Is there a gap in a four-state chain with the moves 11 ↔ 21 and 12 ↔ 22 ↔ 30?

Each site of an infinite chain has the states |0⟩, |1⟩, |2⟩, |3⟩, and H = Σhᵢ, where hᵢ acts on 2 consecutive sites as P₁ + 2P₂ + P₃, with orthogonal projectors on
P₁: 2|11⟩ + 3|21⟩
P₂: 3|12⟩ − 2|22⟩ + |30⟩
P₃: the span of |03⟩, |23⟩, |32⟩
Bound Δ, the infimum of the positive spectrum over all finite defects and domain walls between zero-energy states.

All bounds are rounded outwards (lower ones down, upper ones up). The percentage width comes from the printed bounds, as does the percentage after “at least”, which is rounded down.

The moves conserve the count N(1) + N(2) + 2N(3). Up to period 3, the repeating patterns on which no term acts are 0, 3, 01, 02, 13, 001, 002 and 133.

Upper bounds. H maps a finite defect in such patterns only to other shapes and positions of it, and any positive level among these is at least Δ. A search of thousands of defects for low levels gave these examples:
- …333 11 000… and …333 21 000… form a closed class, which stays in place. On it 13H = [[4,6], [6,22]]. Here the lowest level is (13 − 3√13)/13 ≤ 0.1680.
- …333 01 000…, …333 121 000…, …333 221 000…, …333 111 000… and …333 211 000… form a closed class, which stays in place. On it 91H = [[13,39,−26,0,0], [39,180,−78,42,0], [−26,−78,206,0,42], [0,42,0,56,42], [0,0,42,42,182]]. Here the lowest level is at most 0.01918.
- …000 113 000… belongs to a closed class of 17 shapes, which stays in place. Here the lowest level is at most 0.00481305.

On 3 sites, h₁+h₂ splits the strings on which it acts into connected classes. Those with the lowest nonzero levels are:
003 (and 10 more with this spectrum): 1
011 021 (and 2 more with this spectrum): [[4,6], [6,9]]/13, eigenvalues 0, 1
012 022 030: [[9,−6,3], [−6,4,−2], [3,−2,8]]/7, characteristic polynomial x(7x² − 21x + 13), eigenvalues 0, (21 − √77)/14, (21 + √77)/14
111 121 211 221 301: [[56,42,42,0,0], [42,180,0,−78,39], [42,0,91,42,0], [0,−78,42,115,−26], [0,39,0,−26,13]]/91, characteristic polynomial x(13x² − 26x + 9)(7x² − 21x + 5), eigenvalues 0, (21 − √301)/14, (13 − 2√13)/13, (13 + 2√13)/13, (21 + √301)/14
112 122 130 212 222 230 302: [[145,−78,39,42,0,0,0], [−78,169,−26,0,−78,0,39], [39,−26,13,0,0,0,0], [42,0,0,180,−78,39,0], [0,−78,0,−78,104,−26,−26], [0,0,0,39,−26,104,0], [0,39,0,0,−26,0,13]]/91, characteristic polynomial x²(637x⁵ − 5096x⁴ + 14339x³ − 16952x² + 8148x − 1112), eigenvalues 0 (×2), 0.220, 0.838, 1.12, 2.78, …
311 321: [[4,6], [6,22]]/13, characteristic polynomial 13x² − 26x + 4, eigenvalues (13 − 3√13)/13, (13 + 3√13)/13
312 322 330: [[9,−6,3], [−6,11,−2], [3,−2,1]]/7, characteristic polynomial x(7x² − 21x + 10), eigenvalues 0, (21 − √161)/14, (21 + √161)/14

Lower bounds. Let εₘ be the least nonzero level of m consecutive terms with open ends. Terms more than 1 apart commute, so their products are ≥ 0, and ‖h‖ ≤ 2. Squaring the block and adding its translates, as Knabe did, then gives Δ ≥ (mεₘ − 2)/(m − 1), which no length below makes positive. More flexibly, a semidefinite program makes Σᵢⱼhᵢhⱼ/(m − |i − j|) − γΣhᵢ/m + Y⊗1 − 1⊗Y ≥ 0 on the block, where Y acts on the excited states of m − 1 terms, within each class of strings that they connect. Over all translates Y cancels and only distant products are missing, so H² ≥ γH and Δ ≥ γ.
m | largest matrix | εₘ ≥ | in the class of | unknowns in Y | γ | seconds
2 | 7 | 0.1679 | 311 | 5 | fails (≈ −0.84) | 0.04
3 | 17 | 0.00575 | 1112 | 58 | fails (≈ −0.45) | 0.1
4 | 41 | 0.00115 | 11112 | 505 | fails (≈ −0.060) | 0.5
5 | 99 | 0.00115 | 111120 | 3609 | 0.00481303 | 17

What mattered at m = 5. Each version of that inequality is limited by a worst block state (uncertified), whose products at distance 0, 1, … add up to about the best γ, in units of its energy. With Y = 0 it has ≈0, 8, 36, 42, 14% of its energy on successive terms (averaged over degenerate states), whereas Y forces equal shares.
version | % of its energy in the leading parts of h | products by distance | γ
Y = 0 | P₁: 56, P₂: 39, P₃: 5 | 1.393, −1.730, 0.004, 0.0001, ≈0 | none
no products beyond distance 1 | P₁: 54, P₂: 45, P₃: 1 | 1.445, −1.725 | none
full | P₁: 62, P₂: 34, P₃: 4 | 1.3354, −1.3370, 0.0063, 0.0001, ≈0 | 0.00481303

So 0.00481303 ≤ Δ ≤ 0.00481305, a width of under 0.001% of the upper bound. The level ε₅ ≤ 0.00116, with 15, 32, 44, 9, ≈0% of its energy on successive terms, lies at least 75% below Δ: the ends put it inside the bulk gap.